Ising model on the lattice of corner-sharing octahedra: how to share the energy among clusters

The infinite lattice of corner-sharing octahedra consists of the integer points (x, y, z) with exactly one odd coordinate, with metric R² = x² + y² + z². Each site has a spin σ = ±1, and H = Σ J σᵢσⱼ − Σ h σᵢ, counting each pair once, with couplings labelled by symmetry class.

class | R² | example | pairs per site
1 | 2 | (1,0,0) to (0,1,0) | 4
2′ | 4 | (−1,0,0) to (1,0,0), ends share 4 class-1 neighbours | 1

Bound the ground-state energy per site, E₀, for (J₁, J₂′, h) = (20, 9, 22), (10, 10, 13) and (8, 7, 57).

With spatial averages M = ⟨σ⟩ and C = ⟨σᵢσⱼ⟩, the energy per site is E = 4J₁C₁ + J₂′C₂′ − hM. If a cluster's energy ε averages to E over its symmetry images, then E₀ ≥ min ε. Equal shares divide each coefficient by the number of such terms in the cluster. Optimized shares, from a linear program, move weight between terms that are congruent under the lattice's symmetries. Consistent marginals also allow differences of congruent products that are not in H, which average to zero too. Every bound is checked exactly on all states. The clusters need not be nested, and a site's letter also stands for its value.

sites | cluster | terms in M, C₁, C₂′ | states up to symmetry
6 | a (0,0,−1), b (0,−1,0), c (−1,0,0), d (1,0,0), e (0,1,0), f (0,0,1) | 6, 12, 3 | 10
8 | a (0,0,−1), b (2,0,−1), c (0,−1,0), d (2,−1,0), e (0,1,0), f (2,1,0), g (0,0,1), k (2,0,1) | 8, 8, 4 | 34
9 | a (0,0,−1), b (2,0,−1), c (0,−1,0), d (2,−1,0), e (1,0,0), f (0,1,0), g (2,1,0), k (0,0,1), l (2,0,1) | 9, 16, 4 | 68
11 | a (0,0,−1), b (2,0,−1), c (0,−1,0), d (2,−1,0), e (−1,0,0), f (1,0,0), g (3,0,0), k (0,1,0), l (2,1,0), m (0,0,1), o (2,0,1) | 11, 24, 6 | 246
13 | a (1,0,−2), b (0,0,−1), c (2,0,−1), d (1,−2,0), e (0,−1,0), f (2,−1,0), g (1,0,0), k (0,1,0), l (2,1,0), m (1,2,0), o (0,0,1), p (2,0,1), r (1,0,2) | 13, 24, 4 | 756

The 6-site cluster can be checked by hand. The table below lists its states up to symmetry, with their sums of the terms in M, C₁, C₂′, and their energies.
For (20, 9, 22), equal shares for (M, C₁, C₂′) are (−11/3, 20/3, 3), which gives ε₁ ≥ −25.
For (10, 10, 13), equal shares are (−13/6, 10/3, 10/3), which gives ε₂ ≥ −10.
For (8, 7, 57), equal shares are (−19/2, 8/3, 7/3), which gives ε₃ ≥ −25.

abcdef | sums of its terms | 3ε₁ | 6ε₂ | 6ε₃
++++++ | 6, 12, 3 | 201 | 222 | −108
+++++− | 4, 4, 1 | 45 | 48 | −150
++++−− | 2, 0, −1 | −31 | −46 | −128
+++−−− | 0, 0, −3 | −27 | −60 | −42
++−−++ | 2, −4, 3 | −75 | −46 | −136
++−−+− | 0, −4, 1 | −71 | −60 | −50
++−−−− | −2, 0, −1 | 13 | 6 | 100
+−−−−+ | −2, −4, 3 | −31 | 6 | 92
+−−−−− | −4, 4, 1 | 133 | 152 | 306
−−−−−− | −6, 12, 3 | 333 | 378 | 576

For (20, 9, 22), take σ = −1 only where x ≡ 1 mod 2 (3-site cell). Its moments (M, C₁, C₂′) are (1/3, −1/3, 1), so E₀ ≤ −25. The table gives a lowest state of each cluster under equal shares, and its lower bounds. Gaps, in brackets, are relative to the ordering energy (a uniformly random configuration’s energy minus this one’s), 25. An entry “same” repeats the bound to its left.

sites | lowest state | equal | optimized | marginals
6 | ++−−++ | −25 | same | same
8 | ++−−−−++ | −71 (184%) | same | same
9 | ++−−+−−++ | −301/9 (34%) | −235/9 (4.4%) | −25
11 | ++++−−−++++ | −83/3 (11%) | −25 | same
13 | +−−−+++++−−−+ | −1795/39 (84%) | −235/9 (4.4%) | −25

So E₀ = −25. On 9 sites equal shares pick ++−−+−−++, which, averaged over the cluster's symmetries, gives ⟨ae⟩ = 0 but ⟨ac⟩ = −1, although these are congruent. On 9 sites optimized shares still allow ++++−++−− (4/9), ++−−+−−++ (1/9) and ++−−+−−+− (4/9), which give ⟨aek⟩ = 1/3 but ⟨acf⟩ = −1/9.

For (10, 10, 13), take σ = −1 only where x − y − z ≡ 1 mod 4 (6-site cell). Its moments are (0, 0, −1), so E₀ ≤ −10. Gaps, in brackets, are relative to the ordering energy, 10. Consistent marginals gain nothing over optimized shares on these clusters.

sites | lowest state | equal | optimized
6 | +++−−− | −10 | same
8 | ++−−−−++ | −30 (200%) | same
9 | ++++−++−− | −43/3 (43%) | −63/5 (26%)
11 | +++++−+−−−− | −123/11 (12%) | −10
13 | +−−+−−+++−++− | −73/3 (143%) | −63/5 (26%)

So E₀ = −10. On 9 sites equal shares pick ++++−++−−, which gives ⟨e⟩ = −1 but ⟨a⟩ = 1/2.

For (8, 7, 57), take σ = −1 only at (0,1,0), with periods (2,2,0), (2,0,2), (0,2,2) (6-site cell). Its moments are (2/3, 1/3, 1/3), so E₀ ≤ −25. Gaps, in brackets, are relative to the ordering energy, 25. Consistent marginals gain nothing over optimized shares on these clusters.

sites | lowest state | equal | optimized
6 | +++++− | −25 | same
8 | ++++++−− | −57/2 (14%) | same
9 | ++++−++++ | −112/3 (49%) | −132/5 (5.6%)
11 | +++++−+++++ | −370/11 (35%) | −25
13 | ++++++−+++−−+ | −399/13 (23%) | −132/5 (5.6%)

So E₀ = −25.

The linear programs for the two largest clusters took 0.1 s on 11 sites and 0.3 s on 13 sites.